Blume–Emery–Griffiths model on the 1/5-depleted square lattice, with J₁, J₁′, K₁, h and D

The infinite 1/5-depleted square lattice consists of the integer points (x, y) with x + 2y not divisible by 5, with metric R² = x² + y². Each site has a spin S = 0 or ±1, and H = Σ J SᵢSⱼ + Σ K Sᵢ²Sⱼ² + Σ D Sᵢ² − Σ h Sᵢ, counting each pair once, with couplings labelled by symmetry class.

class | R² | example | pairs per site
1 | 1 | (1,0) to (2,0) | 1
1′ | 1 | (0,1) to (1,1) | 1/2

Bound the ground-state energy per site, E₀, for (J₁, J₁′, K₁, h, D) = (5, 3, 3, 5, 4), (−5, 3, −5, 2, 5), (3, −3, 3, 4, 1) and (5, −1, 1, 3, 2).

With spatial averages M = ⟨S⟩, Q = ⟨S²⟩, C = ⟨SᵢSⱼ⟩ and X = ⟨Sᵢ²Sⱼ²⟩, the energy per site is E = J₁C₁ + (1/2)J₁′C₁′ + K₁X₁ − hM + DQ. An inequality that holds in every state of a small cluster can be averaged over all the cluster's symmetry images. That makes it a linear constraint on these moments in any configuration, periodic or not. Below, a, b, c, … are the values on a cluster's sites, in order, and brackets give the classes of their pairs. Each step adds a constraint that the last optimum violates, and minimizes E again. The steps were picked from a wider search, with the final certificate known.

For (5, 3, 3, 5, 4), E = −5M + 4Q + 5C₁ + (3/2)C₁′ + 3X₁. Term by term, E ≥ −23/2 at the moments (M, Q, C₁, C₁′, X₁) = (1, 0, −1, −1, 0).
On the site a (1,0), the integer N = a has ⟨N⟩ = M and ⟨N²⟩ = Q, so N(N−1) ≥ 0 gives L₁ = −M + Q ≥ 0. It was −1 at the last optimum; now linear programming gives E ≥ −15/2 at (1, 1, −1, −1, 0).
On (1,0), (2,0) [in class 1], (a+b)(a+b−1) ≥ 0 gives L₂ = −M + Q + C₁ ≥ 0. It was −1; now E ≥ −5/2 at (1, 1, 0, −1, 0).
On (0,1), (1,1) [in class 1′], (a+b)(a+b−1) ≥ 0 gives L₃ = −M + Q + C₁′ ≥ 0. It was −1, but (0, 1, −1, −1, 0) still reaches −5/2.
On the sites of L₂, ab + a²b² ≥ 0 in all 3² states, so L₄ = C₁ + X₁ ≥ 0. It was −1; now E ≥ −1 at (1, 1, 0, 0, 0).
On the sites of L₂, (a+b−1)(a+b−2) ≥ 0 gives L₅ = 1 − 3M + Q + C₁ ≥ 0. It was −1; now E ≥ −1/2 at (1/2, 1/2, 0, 0, 0).
The certificate is E + 1/2 = 2L₂ + (3/2)L₃ + (5/2)L₄ + (1/2)L₅ + (1/2)X₁, in which no term is negative. From above, a search of periodic cells suggests S = +1 where x + y ≡ 0 mod 2; otherwise S = 0 (8-site cell). Per cell SᵢSⱼ sums to 0 over 8 and 0 over 4 pairs, which matches the optimum, so E₀ = −1/2.
Relative to the ordering energy (a uniformly random configuration’s energy minus this one’s), 4 + 1/2 = 9/2, the gap went 244%, 156%, 44%, 44%, 11%, 0, and dropping one constraint reopens it to 33% (L₂), 33% (L₃), 44% (L₄) or 11% (L₅). For general couplings the multipliers are (3D − J₁′ − h)/2 on L₂, J₁′/2 on L₃, (2J₁ + J₁′ − 2D)/2 on L₄, (h − D)/2 on L₅ and (2K₁ + 2D − 2J₁ − J₁′)/2 on X₁. Varying h alone, the proof holds for 4 ≤ h ≤ 9. Below 4 the structure is beaten by S = 0 everywhere, with moments (0, 0, 0, 0, 0).

For (−5, 3, −5, 2, 5), E = −2M + 5Q − 5C₁ + (3/2)C₁′ − 5X₁. With L₁ to L₅, E ≥ −10 at (0, 0, 1, 0, 1).
On the sites of L₂, (a−b)(a−b−1) ≥ 0 gives L₆ = Q − C₁ ≥ 0. It was −1; now E ≥ −7 at (1, 1, 1, 0, 1).
On the sites of L₃, (a+b−1)(a+b−2) ≥ 0 gives L₇ = 1 − 3M + Q + C₁′ ≥ 0. It was −1; now E ≥ −27/4 at (1/2, 1, 1, −1/2, 1).
On the sites of L₃, −a − b + ab ≥ −1 in all 3² states, so L₈ = 1 − 2M + C₁′ ≥ 0. It was −1/2; now E ≥ −13/2 at (0, 1, 1, −1, 1).
The certificate is E + 13/2 = L₃ + 4L₆ + (1/2)L₈ + (1 − C₁) + 5(1 − X₁). Take S = −1 where 3x + y ≡ 1, 2, 8, 9 mod 10; otherwise S = +1 (8-site cell). Per cell SᵢSⱼ sums to 8 over 8 and −4 over 4 pairs, which matches the optimum, so E₀ = −13/2.
Relative to the ordering energy, 10/9 + 13/2 = 137/18, the gap went 46%, 6.6%, 3.3%, 0, and dropping one constraint reopens it to 46% (L₆) or 3.3% (L₈). Dropping just L₃ costs nothing. The simpler choice of S = +1 everywhere has moments (1, 1, 1, 1, 1), so the certificate's nonzero term is L₃ = 1, and it lies 1 above the lower bound.

For (3, −3, 3, 4, 1), E = −4M + Q + 3C₁ − (3/2)C₁′ + 3X₁. With L₁ to L₈, E ≥ −19/6 at (2/3, 1, 0, 1, 0).
On the sites of L₂, −a² − b² + a²b² ≥ −1 in all 3² states, so L₉ = 1 − 2Q + X₁ ≥ 0. It was −1; now E ≥ −3 at (1/2, 1/2, 0, 1, 0).
On the sites of L₃, (a−b)(a−b−1) ≥ 0 gives L₁₀ = Q − C₁′ ≥ 0. It was −1/2; now E ≥ −9/4 at (1/2, 1/2, 0, 1/2, 0).
The certificate is E + 9/4 = L₁ + 3L₂ + (9/4)L₉ + (3/2)L₁₀ + (3/4)X₁. Take S = +1 where 2x − y ≡ 2, 3 mod 5; otherwise S = 0 (4-site cell). Per cell SᵢSⱼ sums to 0 over 4 and 1 over 2 pairs, which matches the optimum, so E₀ = −9/4.
Relative to the ordering energy, 2 + 9/4 = 17/4, the gap went 22%, 18%, 0, and dropping one constraint reopens it to 22% (L₉) or 18% (L₁₀). Dropping just L₁ or L₂ costs nothing. For general couplings the multipliers are h − J₁ on L₁, J₁ on L₂, (2h − J₁′ − 2D)/4 on L₉, −J₁′/2 on L₁₀ and (J₁′ + 4K₁ − 2h + 2D)/4 on X₁. Varying h alone, the proof holds for 3 ≤ h ≤ 11/2.

For (5, −1, 1, 3, 2), E = −3M + 2Q + 5C₁ − (1/2)C₁′ + X₁. With L₁ to L₁₀, E ≥ −5/2 at (0, 1, −1, 1, 1).
The certificate is E + 5/2 = 3L₂ + (1/2)L₄ + (1/2)L₉ + (3/2)(1 + C₁) + (1/2)(1 − C₁′). Take S = −1 where 2x − y ≡ 2, 3 mod 5; otherwise S = +1 (4-site cell). Per cell SᵢSⱼ sums to −4 over 4 and 2 over 2 pairs, which matches the optimum, so E₀ = −5/2.
Relative to the ordering energy, 16/9 + 5/2 = 77/18, dropping one constraint reopens the gap to 35% (L₂) or 5.8% (L₄). Dropping just L₉ costs nothing. As X₁ = 1 + L₄ − (1 + C₁), and X₁ ≤ 1 always, any configuration within ε of E₀ has 1 − (2/3)ε ≤ X₁ ≤ 1.

The searches whose results were kept took 0.2 s.